Exactly solvable pieces for the spin-1/2 Heisenberg model on a 2/5-depleted square lattice, J = (3/4, −2/3, 3/4, 1)

Spins 1/2 sit on an infinite square lattice with 2/5 of its sites removed. Its 2D cell has six sites (A, B, C1, C2, D1, D2), and B(−1,0) is B shifted by (−1,0) cells. Each cell's seven bonds form four symmetry classes:
class 1, J₁ = 3/4: A–B, A–B(−1,0) (making chains)
class 2, J₂ = −2/3: C1–D1, C2–D2 (making dimers)
class 3, J₃ = 3/4: D1–D2(0,1) (making dimers)
class 4, J₄ = 1: A–C1, A–C2 (making three-site paths)
H = Σ J Sᵢ·Sⱼ counts each bond once, with ħ = 1. Bound the ground-state energy per site, e.

Decimal bounds are rounded outwards (lower ones down, upper ones up). Gaps and percentages come from the printed numbers.

Let cₖ be the mean of ⟨S·S⟩ over class k. The classes have 1/3, 1/3, 1/6 and 1/3 bonds per site, so e = (1/4)c₁ − (2/9)c₂ + (1/8)c₃ + (1/3)c₄. An operator inequality on a small piece, averaged over its symmetry copies, constrains c₁, c₂, c₃ and c₄ in any state. Minimizing e under such constraints gives a lower bound. A piece's sites are numbered as listed, and a sum of spins shares its letter with its quantum number.

Single bonds allow −3/4 ≤ c₁, c₂, c₃, c₄ ≤ 1/4, so e ≥ −169/288, with the optimum c = (−3/4, 1/4, −3/4, −3/4).

Stars.
(a) On the three-arm star {A, B, C1, C2}, K = S₂+S₃+S₄ and T = S₁+K give S₁·K = (1/2)T(T+1) − (1/2)K(K+1) − 3/8, with minimum −5/4 at (K, T) = (3/2, 1) (next −3/4 at (1/2, 0), then 1/4 at (1/2, 1)). Its bonds 1–2 (class 1) and 1–3, 1–4 (class 4) give c₁ + 2c₄ ≥ −5/4, which the last optimum's −9/4 violates.
(b) On the four-arm star {A, B, C1, C2, B(−1,0)}, K = S₂+S₃+S₄+S₅ and T = S₁+K give S₁·K = (1/2)T(T+1) − (1/2)K(K+1) − 3/8, with minimum −3/2 at (K, T) = (2, 3/2) (next −1 at (1, 1/2), then 0 at (0, 1/2)). Its bonds 1–2, 1–5 (class 1) and 1–3, 1–4 (class 4) give 2c₁ + 2c₄ ≥ −3/2, which the last optimum's −3 violates.
By c₂ ≤ 1/4, c₃ ≥ −3/4, (a) and (b), e = (2/9)(−c₂) + (1/8)c₃ + (1/12)(c₁ + 2c₄) + (1/12)(2c₁ + 2c₄) ≥ −1/18 − 3/32 − 5/48 − 1/8 = −109/288, now at c = (−1/4, 1/4, −3/4, −1/2).

Trial states give upper bounds.
Put B, C1, C2, D1 and D2 down and A up, reversing with each step along the second axis. Then 2 of 2, 0 of 2, 1 of 1 and 2 of 2 bonds are antiparallel, so c = (−1/4, 1/4, −1/4, −1/4) and e ≤ −67/288 < −0.2326.
On each antiparallel bond, with i up and j down, now apply exp(−2iθ SˣᵢSʸⱼ), and write s = sin θ, u = cos θ. These gates commute, and a partner of spin S shortens a site's mean spin by u^(2S). Summing 2S over a site's partners gives m = 4 (A), 2 (B) and 1 (C1, C2, D1, D2). With g = uᵐ⁻¹, a gated bond's ⟨S·S⟩ is multiplied by gᵢgⱼ + s(gᵢ + gⱼ), and any other's by u^(2S) for each partner that its ends don't share:
  c₁ = −(1/4)u⁴ − (1/4)su − (1/4)su³
  c₂ = (1/4)u²
  c₃ = −1/4 − (1/2)s
  c₄ = −(1/4)u³ − (1/4)s − (1/4)su³
At s = 0.42, c ≈ (−0.3434, 0.2059, −0.46, −0.3703) and e ≤ −0.3125.
Or isolate the two-arm star {A, C1, C2} and the bond {D1, D2(0,1)}, repeated in every cell, and leave the other spin unpolarized. Rotation-averaged ground states make all other bonds vanish. On {A, C1, C2}, K = S₂+S₃ and T = S₁+K give S₁·K = (1/2)T(T+1) − (1/2)K(K+1) − 3/8, with minimum −1 at (K, T) = (1, 1/2). So e ≤ (−1 − 9/16)/6 = −25/96 < −0.2604.

Each row keeps the pieces above it, except in the last column. Gaps run from the exact fractions above to the −0.3125 of the gated state, relative to its magnitude.
pieces added | inequalities kept for these pieces (the strongest for each left side) | e ≥ | gap | e ≥ from these and single bonds
single bonds | 8 | −0.5869 | 88% | −0.5869
stars | 7 | −0.3785 | 21% | −0.3785
Of the inequalities kept in all rows together, five aren't printed above, as no bound in the table needs them.

So −0.3785 ≤ e ≤ −0.3125. The gated state leaves slack 0.0441 in c₂ ≤ 1/4, 0.2900 in c₃ ≥ −3/4, 0.1660 in (a) and 0.0726 in (b). Multiplied by 2/9, 1/8, 1/12 and 1/12, that is 15%, 55%, 21% and 9% of the gap of 0.0660. With e ≤ −0.3125, the inequalities above force c₂ ≥ −0.047; c₃ ≤ −0.222; c₄ ≤ 0.073.